A Delsarte–Yudin test of the axes through an extended cyclic code of length 7 and dimension 5 over GF(3) as a ground state of 1/(r² + 1) on ℝP¹³

N = 243 undirected axes in ℝ¹⁴ act as classical particles. Two at an angle θ have the distance r = sin θ. The energy E sums 1/(r² + 1) over all 29403 pairs, and E₀ is its minimum. The candidate is the axes through the sequences of length 6 over GF(3) that obey the linear recurrence with characteristic polynomial z⁵ + 2z⁴ + z³ + 2z² + z + 2, each followed by its sum, with each symbol replaced by a vertex of an equilateral triangle centred at 0 and the whole vector normalized.

Bounds are rounded outwards (lower ones down, upper ones up). Unlike other decimals, differences from a bound (also as percentages) use its printed value.

Words that differ in w places have the inner product 1 − (3/14)w. The code is linear, and listing it gives each word's partners as 12 at w = 2, 22 at w = 3, 72 at w = 4, 78 at w = 5, 40 at w = 6, 18 at w = 7. For axes these inner products are squared.

With t = cos²θ, a pair has f(t) = 1/(2 − t). The zonal polynomials of ℝP¹³ are P₁ = (14t − 1)/13, P₂ = (96t² − 32t + 1)/65, P₃ = (528t³ − 360t² + 54t − 1)/221, … Decimals are calculated from unrounded values, and then rounded.
t | partners n | f | P₁ | P₂ | P₃
1/196 | 78 | 196/391 | −1/14 | 31/2401 | −0.0033203
1/49 | 72 | 49/97 | −5/91 | 929/156065 | −0.00019642
4/49 | 40 | 49/94 | 1/91 | −467/31213 | 0.0058660
25/196 | 22 | 196/367 | 11/182 | −3649/156065 | 0.0050973
1/4 | 18 | 4/7 | 5/26 | −1/65 | −7/884
16/49 | 12 | 49/82 | 25/91 | 1889/156065 | −0.015243
So E/N = ½ Σ n f = 62.76385. The candidate's structure factors S_k = 1 + Σ n P_k are S₁ = 0, S₂ = 37179/31213, S₃ = 0.74820, so it's a 1-design. Any configuration's S_k are sums of squares, and for h = Σ c_k P_k,
2E/N = 243c₀ − h(1) + Σ n (f − h) + Σ_(k≥1) c_k S_k.
A bound needs h ≤ f and c₁, c₂, … ≥ 0.

In an ideal 2-design, the 242 partners would have Σt = 229/14, Σt² = 505/224. Radau quadrature puts them at 0 and the root of 3664t − 505, that is at 0, 0.1378, with weights 123.32, 118.68. Let h touch f nearby. The divided differences of f at 0, 1/5, 1/5 are
order 0: 1/2, 5/9, 5/9
order 1: 5/18, 25/81
order 2: 25/162
Newton's products expand as
t = 1/14 + (13/14) P₁
t(t − 1/5) = −1/1120 + (13/105) P₁ + (65/96) P₂
So h = 18859/36288 + (1885/6804) P₁ + (1625/15552) P₂. The slack f − h = (25/162)t(t − 1/5)²/(2 − t) is nonnegative on [0, 1). Hence E₀/N ≥ (243c₀ − h(1))/2 = (243 × 18859/36288 − 73/81)/2, and
62.6933 ≤ E₀/N ≤ 62.7639.

These bounds differ by 0.0706, which is 53% of the 0.134 saved over random positions. Of the slack, 0.8% comes from t = 1/196, 2.6% from t = 1/49, 2.6% from t = 4/49, 0.9% from t = 25/196, 0.7% from t = 1/4, 4.1% from t = 16/49 and 88.3% from S₂. The candidate is not a ground state: numerical descent reaches a verified E/N ≤ 62.6982, which is below the candidate's E/N by 0.0657, or 93% of the gap. So 62.6933 ≤ E₀/N ≤ 62.6982.

Lower degrees give 62.61 (degree 1, contacts at 0.068).